Proving the ground-state spin of a triangle of two-orbital ions with eight electrons as the crystal field varies

The cluster has six orbitals and eight electrons, with model parameters in eV:
- ions A, B and C: orbitals a and b at ε = 0; U = 5, J = 0.8
Each atom has Σ εᵢnᵢ + U Σ nᵢ↑nᵢ↓, plus Kanamori's (U − 5J/2)nᵢnⱼ − 2J Sᵢ·Sⱼ + J(c†ᵢ↑c†ᵢ↓cⱼ↓cⱼ↑ + h.c.) for each pair of its orbitals. The hopping −t Σσ (c†ᵢσ cⱼσ + h.c.) has t = 1 for A(a)–B(a), B(a)–C(a) and A(a)–C(a); t = 0.25 for A(b)–B(b), B(b)–C(b) and A(b)–C(b).

Let H(λ) be this Hamiltonian with λ eV added to the levels of A(b), B(b) and C(b). E(S) is the finite model's lowest energy with eight electrons and total spin S. Which spin is lowest at each point of 0 ≤ λ ≤ 4?

Lower bounds are rounded down (after a tiny safety margin that can shift even round values), intervals where the spin is proved are rounded inwards, and those that contain a crossing outwards. Percentages come from the printed intervals.

Values on a grid prove nothing in between, but each E is a minimum of functions linear in λ, and so is concave. It therefore lies above the chord through any two lower bounds, between their points, and below the straight line ⟨H(λ)⟩ of any one trial state, whose slope is that state's occupation of the raised orbitals. The lower bounds below come from verified Cholesky factorizations (the numbers of multiplets are 105 for S = 0, 105 for S = 1 and 15 for S = 2; 0.3 s in all), and the lines from the lowest state at each point, rounded upwards.

λ | E(0) ≥ | line above E(0) | E(1) ≥ | line above E(1) | E(2) ≥ | line above E(2)
0 | 23.2630 | 23.2631 + 4.9424λ | 22.9576 | 22.9577 + 4.94λ | 22.6614 | 22.6615 + 4.0001λ
0.8 | 25.9135 | 23.5119 + 3.0021λ | 25.9060 | 23.4988 + 3.0092λ | 25.8614 | 22.6615 + 4.0001λ
1 | 26.5138 | 23.5125 + 3.0014λ | 26.5074 | 23.5024 + 3.0051λ | 26.5999 | 23.6001 + 3.0001λ
2 | 29.5146 | 23.5138 + 3.0005λ | 29.5097 | 23.5075 + 3.0012λ | 29.5999 | 23.6001 + 3.0001λ
2.5 | 31.0148 | 23.5141 + 3.0004λ | 31.0102 | 23.5084 + 3.0008λ | 31.0999 | 23.6001 + 3.0001λ
2.6 | 31.3148 | 23.5141 + 3.0004λ | 31.3102 | 23.5085 + 3.0007λ | 31.3999 | 23.6001 + 3.0001λ
2.7 | 31.6148 | 23.5141 + 3.0003λ | 31.6103 | 23.5087 + 3.0007λ | 31.6999 | 23.6001 + 3.0001λ
2.75 | 31.7649 | 23.5142 + 3.0003λ | 31.7603 | 23.5087 + 3.0007λ | 31.8499 | 23.6001 + 3.0001λ
3 | 32.3003 | 26.1731 + 2.0425λ | 32.5105 | 23.509 + 3.0006λ | 32.5999 | 23.6001 + 3.0001λ
4 | 34.3302 | 26.2455 + 2.0212λ | 34.6675 | 26.5764 + 2.0228λ | 35.5999 | 23.6001 + 3.0001λ

The lines above E(0) from λ = 3 and 4 meet at λ ≈ 3.39906, at a height of 33.1157. The nearest rival chord, under E(1), is at 33.3713 there and clears both ends too, so S = 0 on that whole interval. Between λ = 0.8 and 1, the chord under E(1) minus the line 22.6615 + 4.0001λ above E(2) goes from 0.04442 to −0.1542, which gives S = 2 from 0.8 up to 0.844. Between λ = 2.75 and 3, the chord under E(0) minus the line 23.5087 + 3.0007λ above E(1) goes from 0.004275 to −0.2105, which gives S = 1 from 2.75 up to 2.754. Between λ = 3 and 2.75, the chord under E(1) minus the line 26.1731 + 2.0425λ above E(0) goes from 0.2099 to −0.029675, which gives S = 0 from 3 down to 2.781. The points were chosen one at a time, each near the middle of a long stretch that was still open. Using every interval's chords and the lines from its two ends, they decide this much:

point added | proved | share of the range left open
0 and 4 | S = 2 on (0, 0.27); S = 0 on (3.63, 4) | 84%
2 | S = 2 on (0, 0.4); S = 1 on (1.97, 2); S = 0 on (3.4, 4) | 74%
1 | S = 2 on (0, 0.65); S = 1 on (0.98, 2); S = 0 on (3.4, 4) | 43%
3 | S = 2 on (0, 0.65); S = 1 on (0.98, 2.02); S = 0 on (2.79, 4) | 28%
2.5 | S = 2 on (0, 0.65); S = 1 on (0.98, 2.51); S = 0 on (2.79, 4) | 15%
0.8 | S = 2 on (0, 0.84); S = 1 on (0.87, 2.51); S = 0 on (2.79, 4) | 7.8%
2.6 | S = 2 on (0, 0.84); S = 1 on (0.87, 2.6); S = 0 on (2.79, 4) | 5.5%
2.7 | S = 2 on (0, 0.844); S = 1 on (0.866, 2.705); S = 0 on (2.781, 4) | 2.5%
2.75 | S = 2 on (0, 0.844); S = 1 on (0.866, 2.754); S = 0 on (2.781, 4) | 1.2%

The quintet and the triplet cross somewhere in 0.844 ≤ λ ≤ 0.866. At λ = 0.8 their lines' slopes are 4.0001 and 3.0092, so raising λ favours the triplet. The triplet and the singlet cross somewhere in 2.754 ≤ λ ≤ 2.781.